Closed walks for free fermions on an infinite decorated chain of five sites per cell

Each site has one fermion mode, and the number of particles is free. H is the sum of h over all shifts of the site numbers by multiples of 5. Enclose the ground-state energy per cell, e₀, for
  (a) h = (−c₁†c₄ − c₂†c₃ − c₂†c₄ − 2c₃†c₅ − 2c₄†c₆ − 2c₄†c₈ + h.c.)
  (b) h = (−c₁†c₄ + c₂†c₃ − 2c₂†c₄ − 2c₃†c₅ + c₄†c₆ − c₄†c₈ + h.c.)
  (c) h = (−c₁†c₄ − c₂†c₃ − c₂†c₄ − c₃†c₅ − c₄†c₆ − c₄†c₈ + h.c.)

Bounds, including intermediate ones, are rounded outwards (lower ones down, upper ones up). Percentages come from the rounded numbers as printed.

(a) Let T be the one-particle matrix, with traces per cell. Filling its negative levels gives e₀ = (tr T − S)/2, with S = tr |T|. S is bounded through the traces of powers of T, which are sums over closed walks. Here tr T = 0. Applied to each site's unit vector, T, T² and T³ give the nonzero amplitudes (with × marking repeats)
  site 1: {−2, −1}, {1, 2 ×4, 4, 5}, {−22, −14, −8, −4 ×3, −2 ×3, −1}
  site 2: {−1 ×2}, {1, 2 ×5}, {−11, −10, −4 ×2, −2 ×5}
  site 3: {−2 ×2, −1}, {1, 2 ×2, 4, 9}, {−30, −18, −10, −4 ×2, −2 ×3, −1}
  site 4: {−2 ×2, −1 ×2}, {1, 2 ×3, 4, 10}, {−30, −22, −14, −11, −4 ×3, −2 ×6}
  site 5: {−2}, {2, 4 ×2}, {−18, −8, −4 ×2, −2}
Their squared norms add up to tr T² = 5 + 2 + 9 + 10 + 4 = 30, tr T⁴ = 58 + 21 + 106 + 129 + 36 = 350 and tr T⁶ = 805 + 273 + 1369 + 1773 + 424 = 4644. By Hölder's inequality, √((tr T²)³/tr T⁴) ≤ S ≤ √(n tr T²) for n sites. That is √(30³/350) ≤ S ≤ √(5·30), or 8.7831 ≤ S ≤ 12.2475.

By the rows' sums of absolute values, every level has a size x between 0 and 6. Sum over the levels a polynomial that is nonnegative there, and whose only odd power is x:
  (x − 2)²(6 − x)(x + 10) = −x⁴ + 72x² − 256x + 240, so S ≤ (−350 + 72·30 + 240·5)/256 = 1505/128 ≤ 11.7579
  (x² − 5x + 5)²(x² + 10x + 30) = x⁶ − 35x⁴ + 575x² − 1250x + 750, so S ≤ (4644 − 35·350 + 575·30 + 750·5)/1250 = 10.7152
Finally, e₀ = −S/2.

Hence −5.3576 ≤ e₀ ≤ −4.3915, a gap of 22% of the upper bound's depth below the spectrum's mean (at 0). A grid of wavevectors gives −5.011 (uncertified).

(b) Here tr T = 0. Applied to each site's unit vector, T, T² and T³ give the nonzero amplitudes
  site 1: {−1, 1}, {−2, −1 ×3, 1, 2 ×2}, {−8, −2 ×2, −1 ×2, 1 ×2, 2 ×2, 8}
  site 2: {−2, 1}, {−2 ×2, −1, 2 ×2, 5}, {−16, −4, −1, 1, 2 ×4, 10}
  site 3: {−2, −1, 1}, {−2, −1, 1, 2, 6}, {−12 ×2, −2, 1 ×2, 2 ×3, 10}
  site 4: {−2, −1 ×2, 1}, {−2, −1 ×3, 2, 7}, {−16, −12, −8, −1, 1 ×3, 2 ×4, 4, 8}
  site 5: {−2}, {−2, 2, 4}, {−12, −4, −2, 2, 4}
So tr T² = 2 + 5 + 6 + 7 + 4 = 24, tr T⁴ = 16 + 42 + 46 + 60 + 24 = 188 and tr T⁶ = 148 + 390 + 406 + 564 + 184 = 1692. By Hölder's inequality, √(24³/188) ≤ S ≤ √(5·24), or 8.5750 ≤ S ≤ 10.9545.

Now x ≤ 5:
  (x − 2)²(5 − x)(x + 9) = −x⁴ + 57x² − 196x + 180, so S ≤ (−188 + 57·24 + 180·5)/196 = 520/49 ≤ 10.6123
  (x² − 4x + 3)²(x² + 8x + 19) = x⁶ − 23x⁴ + 235x² − 384x + 171, so S ≤ (1692 − 23·188 + 235·24 + 171·5)/384 = 3863/384 ≤ 10.0599
  x(2x − 5)²(5 − x)(8x² + 80x + 225) = −32x⁶ + 1300x⁴ − 18125x² + 28125x, so S ≥ (32·1692 − 1300·188 + 18125·24)/28125 ≥ 8.7020
Finally, e₀ = −S/2.

Hence −5.0300 ≤ e₀ ≤ −4.3510, a gap of 16% of the upper bound's depth below the spectrum's mean (at 0). A grid of wavevectors gives −4.694.

(c) Here tr T = 0. Applied to each site's unit vector, T, T² and T³ give the nonzero amplitudes
  site 1: {−1 ×2}, {1 ×6, 2}, {−5 ×2, −1 ×8}
  site 2: {−1 ×2}, {1 ×5, 2}, {−5, −4, −1 ×7}
  site 3: {−1 ×3}, {1 ×4, 3}, {−6, −4, −3, −1 ×6}
  site 4: {−1 ×4}, {1 ×5, 4}, {−6, −5 ×3, −1 ×9}
  site 5: {−1}, {1 ×3}, {−3, −1 ×4}
So tr T² = 2 + 2 + 3 + 4 + 1 = 12, tr T⁴ = 10 + 9 + 13 + 21 + 3 = 56 and tr T⁶ = 58 + 48 + 67 + 120 + 13 = 306. By Hölder's inequality, √(12³/56) ≤ S ≤ √(5·12), or 5.5549 ≤ S ≤ 7.7460.

Now x ≤ 4:
  (2x − 3)²(4 − x)(x + 7) = −4x⁴ + 139x² − 363x + 252, so S ≤ (−4·56 + 139·12 + 252·5)/363 = 2704/363 ≤ 7.4491
  (2x² − 7x + 5)²(4x² + 28x + 59) = 16x⁶ − 272x⁴ + 2211x² − 3430x + 1475, so S ≤ (16·306 − 272·56 + 2211·12 + 1475·5)/3430 ≤ 6.8721
  x(x − 2)²(4 − x)(x² + 8x + 18) = −x⁶ + 26x⁴ − 232x² + 288x, so S ≥ (306 − 26·56 + 232·12)/288 = 817/144 ≥ 5.6736
Finally, e₀ = −S/2.

Hence −3.4361 ≤ e₀ ≤ −2.8368, a gap of 21% of the upper bound's depth below the spectrum's mean (at 0). A grid of wavevectors gives −3.178.